A lower bound on the ⁵S° energy of P¹¹⁺, starting from three moments of the distance between electrons

In P¹¹⁺, N = 4 electrons move around a fixed nucleus of charge Z = 15. In atomic units their nonrelativistic Hamiltonian is H = Σ h_i + Σ 1/r_ij, with h = −½∇² − Z/r and the second sum over the 6 pairs. We bound E, the lowest energy with total spin S = 2, orbital angular momentum L = 0 and odd parity, in the continuum and not just in a basis set. H conserves those and the z components of S and L, so we fix them all. States and levels of H always mean those of this sector. Working is shown rounded, but the final bounds have been verified in interval arithmetic from the exact integrals. Bounds on E are rounded outwards, and the windows between them come from the printed numbers. Some other working uses unrounded values, so its last digits may not match, and a number printed as zero may only be small.

Shells and pairs
The levels of h are −Z²/2n², which is −112.5 for the K shell (1s) and −28.125 for the L shell (2s and 2p). Call everything orthogonal to them external, or X. There h ≥ −Z²/18 = −12.50. All the spins are parallel, so the K shell holds at most one electron. The lowest occupation of the shells is KL³, with a one-electron energy of −(7/8)Z² = −196.875. Its only ⁵S° term comes from the configuration 1s 2p³.

The mean of any function of r₁₂ in a pair state is a combination of the direct and exchange radial integrals F^k and G^k of its k-th Legendre component. For Z = 1 these are:
integral | r₁₂ | 1/r₁₂ | 1/r₁₂²
F⁰(1s,2s) | 1007/162 | 17/81 | 0.09007
G⁰(1s,2s) | −896/19683 | 16/729 | 512/10935
F⁰(1s,2p) | 2549/486 | 59/243 | 0.08833
G¹(1s,2p) | −896/2187 | 112/2187 | 256/3645
F⁰(2s,2p) | 2001/256 | 83/512 | 17/420
G¹(2s,2p) | −837/256 | 45/512 | 3/56
F⁰(2p,2p) | 1815/256 | 93/512 | 11/210
F²(2p,2p) | −165/256 | 45/512 | 2/21

They scale as 1/Z, Z and Z². Here are the pair states at Z = 15, with the mean number of pairs that the ⁵S° term has in each.
pair | number | integrals | ⟨r₁₂⟩ | ⟨1/r₁₂⟩ | ⟨1/r₁₂²⟩
1s2s ³S | 0 | F⁰ − G⁰ | 0.4174 | 2.819 | 9.730
1s2p ³P° | 3 | F⁰ − (1/3)G¹ | 0.3588 | 3.386 | 14.61
2s2p ³P° | 0 | F⁰ − (1/3)G¹ | 0.5938 | 1.992 | 5.089
2p² ³P | 3 | F⁰ − (1/5)F² | 0.4813 | 2.461 | 7.500

The upper bound
Summed over the pairs, the repulsion is 3·3.386 + 3·2.461 = 17.54, so the hydrogenic state has the energy −179.33. With Z − q in place of Z in its orbitals, it has −(7/8)(Z² − q²) + 1.169(Z − q). That is least at q = 0.668, and gives E ≤ −179.72. Hydrogenic orbitals with the separate charges 14.9 for 1s and 13.6 for 2p give E ≤ −180.06.

A first lower bound
Bazley's inequality says that 1/r₁₂ ≥ Π(Π r₁₂ Π)⁻¹Π for any projector Π on pair states. For each pair we may choose Π according to where the other electrons are, since that commutes with everything that acts on the pair. Take Π to project on the KL or LL pair states, whichever makes the number of K electrons 1, and Π = 0 if neither does. The resulting Hamiltonian conserves the occupation of the shells. With one K electron, each pair within the K and L shells keeps a repulsion of 1/⟨r₁₂⟩. All other pairs keep nothing.

In KL³ the repulsion kept is 3·2.787 + 3·2.078 = 14.60, which gives an energy of −182.28. In KL²X, the K and L electrons must have spin 3/2. Of such terms, 1s 2s 2p ⁴P° keeps the least repulsion, 2.396 + 2.787 + 1.684 = 6.87. In the same way, each other occupation that occurs in the sector has a floor under its energy.
occupation | one-electron energy ≥ | lowest term | repulsion kept | floor
KL²X | −181.25 | 1s 2s 2p ⁴P° | 6.87 | −174.38
KLX² | −165.62 | 1s 2s ³S | 2.40 | −163.23
L⁴ | −112.50 | – | 0 | −112.50
L³X | −96.88 | – | 0 | −96.88
L²X² | −81.25 | – | 0 | −81.25
Of the remaining occupations that symmetry doesn't rule out, KX³ has the lowest floor, −150.00.
Every floor is higher, so E ≥ −182.28.

Spending the spare energy
The other occupations have energy to spare, and we can trade it for more repulsion in the lowest one. Write V = 1/r₁₂, W = Π(Π r₁₂ Π)⁻¹Π and Q = 1 − Π. Bazley's inequality loses Δ = ΠVΠ − W. For any operator Y, expanding (1 − r₁₂Y)†V(1 − r₁₂Y) ≥ 0 gives V ≥ Y + Y† − Y†r₁₂Y. With Y = (1 − τ)W + τVΠ, that is V ≥ ΠVΠ − (1 − τ)²Δ + τ(QVΠ + ΠVQ). The last term takes the pair out of Π, and we remove it by completing a square with any κ > 0:
V ≥ ΠVΠ − (1 − τ)²Δ − τ²σ²/κ − κQ, where σ² = ΠV²Π − (ΠVΠ)².
The best τ is Δκ/(Δκ + σ²), which recovers τΔ. In return, a pair that is outside Π now attracts with strength κ. We use this only where the other electrons' shells are those of KL³ less a pair in Π, with its own κ and τ for KL and LL pairs, and keep Bazley's inequality elsewhere.

For example, 1s2p ³P° has Δ = 3.386 − 1/0.3588 = 0.599 and σ² = 14.61 − 3.386² = 3.14. For small κ a class of pairs recovers about κΔ²/σ². Q can be divided as well. Let a pair with both electrons external pay κ′ in place of κ. If σ′² is the share of σ² that comes from such states, then σ²/κ becomes (σ² − σ′²)/κ + σ′²/κ′. Finding σ′² takes further exact integrals, beyond the three moments. Summed over the pairs:
pairs | Δ | σ² | σ′² | Δ²/σ²
KL | 1.80 | 9.43 | 2.96 | 0.34
LL | 1.15 | 4.33 | 2.43 | 0.30

Each other occupation pays for every pair whose removal leaves the same shells as removing a pair from KL³. Its spare energy, the height of its floor above −182.28, has to cover both that payment and the gain in the bound.
occupation | spare energy | payment
KL²X | 7.90 | κ_KL + 2κ_LL
KLX² | 19.05 | κ′_LL
L⁴ | 69.78 | 6κ_KL
L³X | 85.40 | 3κ_KL
L²X² | 101.0 | κ′_KL

The occupation with the least to spare for each payment is KL²X. A unit of its spare energy buys at first 0.34 from KL pairs or 0.30/2 = 0.15 from LL pairs, if κ′ = κ. We optimize the prices in several forms, to two digits, and note which occupation has the least left over.
form | κ_KL | κ_LL | κ′_KL | κ′_LL | least left over | gain
all equal | 2.3 | 2.3 | 2.3 | 2.3 | KL²X | 0.98
only KL pairs | 6.8 | 0 | 6.8 | 0 | KL²X | 1.01
only LL pairs | 0 | 3.6 | 0 | 3.6 | KL²X | 0.56
κ′ = κ in each class | 4.8 | 1 | 4.8 | 1 | KL²X | 1.10
all free | 4.1 | 1.2 | 99 | 17 | KL²X | 1.40

The proof
KL pairs: σ²/κ is 6.47/4.1 + 2.96/99 = 1.61, so take τ = 0.53 ≈ 1.80/(1.80 + 1.61). The loss is 0.47²·1.80 + 0.53²·1.61 = 0.848.
LL pairs: σ²/κ is 1.90/1.2 + 2.43/17 = 1.72, so take τ = 0.40 ≈ 1.15/(1.15 + 1.72). The loss is 0.60²·1.15 + 0.40²·1.72 = 0.689.
So KL³ keeps a repulsion of 17.54 − 1.54 = 16.00, for an energy of −180.87. After paying, the lowest other floors are −174.38 − 4.1 − 2·1.2 = −180.88 for KL²X, −81.25 − 99 = −180.25 for L²X² and −163.23 − 17 = −180.23 for KLX².

Result
−180.89 ≤ E ≤ −180.06. The window of 0.83 is 4.7% of the hydrogenic state's repulsion, where Bazley's inequality alone left 2.22. For comparison, the hydrogenic 1s 2s 2p² ⁵P has a repulsion of 1.069Z, so with q = 0.611 its energy is at most −181.16. That proves that the lowest ⁵S° state lies at least 0.27 above the lowest ⁵P state.